11 + 4 unequal charges on the sphere S² with the inverse-cube repulsion 1/r³

15 classical particles lie on the unit sphere in ℝ³: 11 of kind A with charge q = 1 and 4 of kind B with charge q = 3. A pair at chord distance r has the energy qq′ times 1/r³. Enclose the lowest total energy E₀.

Bounds are rounded outwards (lower ones down, upper ones up). Unless stated otherwise, gaps come from the printed bounds, and shares of the gap are rounded so that they add up.

With t = x·y = 1 − r²/2, two unit charges have f(t) = 1/(2 − 2t)^(3/2). The zonal polynomials of S² are P₁ = t, P₂ = (3t² − 1)/2, P₃ = (5t³ − 3t)/2, P₄ = (35t⁴ − 30t² + 3)/8, … By the addition theorem, Σ_ij z_i z_j P_k(t_ij) ≥ 0 for any weights z.

First take z = q. Then any h = Σ c_k P_k ≤ f with c₁, c₂, … ≥ 0 gives E₀ ≥ [529c₀ − 47h(1)]/2, as Σq = 23 and Σq² = 47. That is the Delsarte–Yudin problem for M = 529/47 ≈ 11.255 equal particles. If their low multipoles vanished, a particle's partners would have Σ t^j = M⟨t^j⟩ − 1, with the uniform average ⟨t^j⟩, that is −1, 2.7518, −1, 1.2511, −1, … The best h of degree m touches f at the nodes t of their Gauss or Radau rule, with weights w, and proves 23.5 Σ w f. The table uses the unrounded t and w.
m | t (w) | f(t) | lower bound
1 | −0.098 (10.26) | 0.3075 | 74.1
2 | −1 (2.47), 0.189 (7.78) | 0.1250, 0.4843 | 95.8
3 | −0.648 (4.72), 0.373 (5.53) | 0.1671, 0.7113 | 111.0
4 | −1 (0.87), −0.476 (4.55), 0.420 (4.84) | 0.1250, 0.1971, 0.7999 | 114.6

A single h touches f at the same t for all pairs, whatever their charges. Instead give pairs of the kinds a and b their own h_ab = c_ab + Σ G_k[a, b] P_k ≤ f. If the matrices G_k are positive semidefinite, each multipole term T_k = ½ Σ_ij q_i q_j G_k[a_i, a_j] P_k(t_ij) is nonnegative, and E is a constant plus Σ_pairs qq′(f − h_ab) + Σ T_k. A certificate of degree 4, checked in interval arithmetic, is
h_AA = 0.87735 + 1.6911 P₁ + 1.5722 P₂ + 1.065 P₃ + 0.4314 P₄
h_AB = 0.7593 + 1.2539 P₁ + 0.9848 P₂ + 0.5193 P₃ + 0.154 P₄
h_BB = 0.6383 + 0.9298 P₁ + 0.6169 P₂ + 0.2555 P₃ + 0.055 P₄
The G_k pass an exact positivity test, with determinants 0.00012, 5.9×10⁻⁵, 0.0024, 1.1×10⁻⁵. The constant is qq′c_ab for each pair, less ½q² Σ_k G_k[a, a] for each particle:
E₀ ≥ 55 × 0.87735 + 132 × 0.7593 + 54 × 0.6383 − 5.5 × 4.7597 − 18 × 1.8572 = 123.3421.

Semidefinite programs give the best certificates. The middle columns are the dual optimum's nearest shell with at least 0.05 partners, as t (partners), and are uncertified.
degree | A around A | A around B | B around B | lower bound | seconds
1 | −0.007 (10) | −0.095 (11) | −0.19 (3) | 74.6 | 0.07
2 | 0.313 (6.86) | 0.192 (9.23) | 0.049 (1.91) | 97.6 | 0.1
4 | 0.616 (3.85) | 0.437 (5.46) | 0.185 (1.51) | 123.35 | 0.2
5 | 0.655 (3.03) | 0.455 (5.68) | 0.168 (1.2) | 126.00 | 0.2
6 | 0.643 (2.85) | 0.48 (5.66) | 0.231 (0.59) | 126.630 | 0.2
10 | 0.64 (2.75) | 0.485 (5.78) | 0.231 (0.36) | 126.753 | 0.5
18 | 0.641 (2.75) | 0.485 (5.79) | 0.23 (0.36) | 126.756 | 1.1

The best of 800 numerical descents (point group Cs) has its nearest pairs in these ranges (up to four in a row).
pairs | t (partners) | energy of all such pairs
A around A | 0.67 to 0.57 (3.09), 0.01 to −0.01 (1.09), −0.08 to −0.21 (2.36), −0.43 to −0.57 (1.45) | 36.6507
A around B | 0.53 to 0.42 (5), −0.1 to −0.17 (1.5), −0.25 to −0.32 (1.75), −0.42 (0.5) | 74.8532
B around B | 0.2 (1), −0.38 to −0.42 (1.5), −0.92 (0.5) | 15.9455
So 126.756 ≤ E₀ ≤ 127.450. Relative to the upper bound, the gap is 10% with a single h of degree 4, and with matrices 41% at degree 1, 23% at 2, 3.2% at 4, 1.1% at 5, 0.64% at 6, 0.55% at 10 and 0.54% at 18.

From unrounded values, the last gap comes from f − h on AB pairs (20%), f − h on AA pairs (16%), f − h on BB pairs (12%), T₁ (9%) and other terms, each no larger (43% in all). In the degree-18 certificate, the top eigenvectors of G₁, G₂, …, times the charges, weight a B 2.1, 1.74, 1.33, 0.84, 0.21, −0.81 times as much as an A, against the charge ratio 3.